Magnetization steps of spins 1 on a closed ladder of 8 rungs with crossed diagonals

All 16 sites have spin s = 1. H = Σ J Sᵢ·Sⱼ over 40 bonds:
J = 2 on 1–9, 2–10, 3–11, 4–12, 5–13, 6–14, 7–15, 8–16
J = 1 on the path 1–2–…–16, 1–8, 1–10, 1–16, 2–9, 2–11, 3–10, 3–12, 4–11, 4–13, 5–12, 5–14, 6–13, 6–15, 7–14, 7–16, 8–15, 9–16
Bound the lowest energy E(S) of each total spin. With M the total Sᶻ, which M are provably the ground state's in H − hM?

Bounds on E(S) are rounded outwards (lower ones down, upper ones up). Gaps, steps and percentages come from the printed numbers.

The polarized state has E(16) = 32×1 + 8×2 = 48. A magnon Σ uᵢS⁻ᵢ lowers this by ε if εuᵢ = Σⱼ J sⱼ(uᵢ − uⱼ). Here Σⱼ J sⱼ is 6 on every site, which leads to ε(ε − 4)²(ε − 8)⁹(ε² − 8ε + 8)² = 0. The largest ε is 8 (9-fold). With each spin split into 2s spins 1/2, magnons are bosons whose hard cores and SᶻSᶻ repulsion (J > 0) only raise the energy, so E(16 − k) ≥ 48 − 8k, and ε is the saturation field. A mode with this ε has u = 1 on {1} and −1 on {9}, and 0 elsewhere. Others live on {3,11}, {5,13} and {7,15}. No bond joins these sets, so the bound is attained for k ≤ 4, and M jumps by at least 4 at h = 8.

For S = 8, split H − 4M into solvable pieces and their symmetry images, whose minima add up to a lower bound. S(A) sums the spins on the sites A. M′ is a piece's own M:
  0.5 S(1,2,9,10)² − 2M′ is least at spin 1: 0.5×2 − 2×1 = −1 [8 images]
Bonds in several pieces get their full J: 2×1 = 2 on 1–9 (and bonds equivalent by symmetry). The pieces' fields total 2×2 = 4 on every site. Subtract the squares' s(s+1) terms, 32. The sum is −8×1 − 32 = −40, so at M = S, E(S) ≥ −40 + 4S.

A moment bound minimizes ⟨H⟩ requiring only ⟨O†O⟩ ≥ 0 for spin polynomials O of a given degree (at degree 3, scalars and vectors on connected sites), and that S² acts as S(S+1) in the moments used. From degree 2 it also uses two facts about a sector's lowest state: ⟨[H, Sᵢ·Sⱼ×Sₖ]⟩ = 0, and ⟨[O, [H, O]]⟩ ≥ 0 for O = Σ c Sᵢ·Sⱼ. At S = 8 the sizes are 5 (<0.1 s), 84 (0.1 s) and 295 (0.5 s) moments. Certified bounds on E(S), with the pieces retuned for each S:
S | multiplets | magnons ≥ | pieces ≥ | degree 1 ≥ | degree 2 ≥ | degree 3 ≥ | trial ≤
15 | 15 | 40.000 | 40.000 | 27.999 | 39.249 | 39.772 | 40.000
14 | 120 | 32.000 | 32.000 | 20.499 | 30.999 | 31.655 | 32.000
13 | 664 | 24.000 | 24.000 | 13.499 | 23.249 | 23.713 | 24.000
12 | 2820 | 16.000 | 16.000 | 6.999 | 15.999 | 15.999 | 16.000
11 | 9708 | 8.000 | 10.000 | 0.999 | 9.249 | 9.255 | 10.001
10 | 28,000 | 0.000 | 4.000 | −4.501 | 2.999 | 3.003 | 4.001
9 | 69,120 | −8.000 | −2.000 | −9.501 | −2.751 | −2.750 | −1.999
8 | 148,122 | −16.000 | −8.000 | −14.001 | −8.001 | −8.001 | −7.999
7 | 278,070 | −24.000 | −12.000 | −18.001 | −12.751 | −12.745 | −11.999
6 | 459,576 | −32.000 | −16.000 | −21.501 | −17.001 | −16.987 | −15.999
5 | 669,240 | −40.000 | −20.000 | −24.501 | −20.751 | −20.737 | −19.999
4 | 854,880 | −48.000 | −24.000 | −27.001 | −24.001 | −24.001 | −23.999
3 | 945,504 | −56.000 | −26.000 | −29.001 | −26.751 | −26.464 | −25.999
2 | 877,320 | −64.000 | −28.000 | −30.501 | −29.001 | −28.556 | −27.999
1 | 625,992 | −72.000 | −30.000 | −31.501 | −30.747 | −30.359 | −29.999
0 | 227,475 | −80.000 | −32.000 | −32.001 | −32.001 | −32.001 | −31.999

Relative to the spectrum's width, about 48 + 31.999 = 79.999, the worst gaps to the trial energies are 60% for magnons (at S = 0), mere rounding for pieces, 15% for degree 1 (at S = 15), 1.3% for degree 2 (at S = 2) and 1.2% for degree 3 (at S = 10).

M = S is lowest wherever its trial energy − hS is below the lower bound − hS′ of every other spin S′. That proves these steps below saturation:
  M = 0 between h = 0 and −30 + 31.999 = 1.999
  M = 4 between h = −23.999 + 26 = 2.001 and −20 + 23.999 = 3.999
  M = 8 between h = −7.999 + 12 = 4.001 and −2 + 7.999 = 5.999
  M = 12 between h = 16 − 10 = 6 and 24 − 16 = 8
The widest of these, at 3/4 of the full M, spans 25% of the saturation field. The table leaves M = 1, 2, 3, 5, 6, 7, 9, 10 and 11 undecided.